Energy bounds for the spin-1 Heisenberg chain with Fibonacci bonds

An infinite chain has spins Sₙ of length 1 (ħ = 1). A bond of type A adds 0.25 Sₙ·Sₙ₊₁ to H, and one of type B adds Sₙ·Sₙ₊₁. The letters are those of the infinite word that A → AB, B → A generates. Bound the ground-state energy per site, e.

Bounds are rounded outwards (lower ones down, upper ones up). Gaps come from the printed bounds.

The word begins ABAABABAABAABABAABABAABA. The letter counts transform by [[1, 1], [1, 0]], with leading eigenvalue (1 + √5)/2, so A and B have frequencies (−1 + √5)/2 and (3 − √5)/2. Counting longer words in the substituted ones gives theirs likewise. Share each term equally among the windows of three spins that hold it. H is the sum of the windows' operators, so e is at least the mean of their lowest levels.

bonds | frequency | operator | lowest level
AA | −2 + √5 | 0.125 S₁·S₂ + 0.125 S₂·S₃ | −0.375
AB | (3 − √5)/2 | 0.125 S₁·S₂ + 0.5 S₂·S₃ | −1.0437
BA | (3 − √5)/2 | 0.5 S₁·S₂ + 0.125 S₂·S₃ | −1.0437

So e ≥ −0.8859.

On four spins equal shares give −0.8969. Shares may depend on the word, if they still add up along the chain. These optimized and rounded ones do better:

bonds | frequency | operator | lowest level
AAB | −2 + √5 | 0.25 S₂·S₃ + 0.5 S₃·S₄ | −(2 + √7)/4 ≈ −1.1614
ABA | (3 − √5)/2 | 0 | 0
BAA | −2 + √5 | 0.5 S₁·S₂ + 0.25 S₂·S₃ | −(2 + √7)/4 ≈ −1.1614
BAB | (7 − 3√5)/2 | 0.5 S₁·S₂ + 0.25 S₂·S₃ + 0.5 S₃·S₄ | −2.0875

So e ≥ −0.8530.

On five spins equal shares give −0.8652. These optimized and rounded ones do better:

bonds | frequency | operator | lowest level
AABA | −2 + √5 | 0.06 S₂·S₃ + 0.26 S₃·S₄ + 0.05 S₄·S₅ | −0.5821
ABAA | −2 + √5 | 0.06 S₁·S₂ + 0.26 S₂·S₃ + 0.06 S₃·S₄ + 0.01 S₄·S₅ | −0.5999
ABAB | (7 − 3√5)/2 | 0.06 S₁·S₂ + 0.42 S₂·S₃ + 0.08 S₃·S₄ + 0.08 S₄·S₅ | −1.0339
BAAB | −2 + √5 | 0.24 S₁·S₂ + 0.14 S₂·S₃ + 0.12 S₃·S₄ + 0.24 S₄·S₅ | −1.1292
BABA | (7 − 3√5)/2 | 0.08 S₁·S₂ + 0.06 S₂·S₃ + 0.42 S₃·S₄ + 0.05 S₄·S₅ | −1.0198

So e ≥ −0.8453.

From above, cut the chain into blocks in symmetrized ground states, so that cut bonds average to zero. For example, open blocks have ground energies −0.500 for A, −2.000 for B, −2.570 for AAB, −2.323 for ABA and −4.044 for BAB. Optimized cuts give e ≤ −0.763 for blocks of up to 2 spins, −0.801 for 4, −0.811 for 6, −0.816 for 8 and −0.816 for 10. With up to six, the main blocks are BAABA (33% of the spins), BAAB (28%) and ABAAB (21%). After 15 substitutions A and B become blocks of 1597 and 987 spins that tile the chain with the frequencies of A and B. On them, matrix-product states of bond dimension 16 have energies of at most −1319.11 and −816.11, so the mean energy over the mean length gives e ≤ −0.8262.

In the optimized lower bounds below, each window may pass to the next any operator on their common spins, which can beat the shares printed above. A gap is the distance to −0.8262, as a fraction of |e| ≈ 0.8262.

spins | words | equal shares | gap | optimized | gap | time
3 | 3 | −0.8859 | 7.2% | −0.8859 | 7.2% | 0.1 s
4 | 4 | −0.8969 | 8.6% | −0.853 | 3.2% | 0.2 s
5 | 5 | −0.8652 | 4.7% | −0.844 | 2.2% | 0.5 s
6 | 6 | −0.867 | 4.9% | −0.8333 | 0.86% | 2 s

Hence −0.8333 ≤ e ≤ −0.8262. The lower bound comes from the optimized windows of six spins in this table, by a separate certificate that is not printed.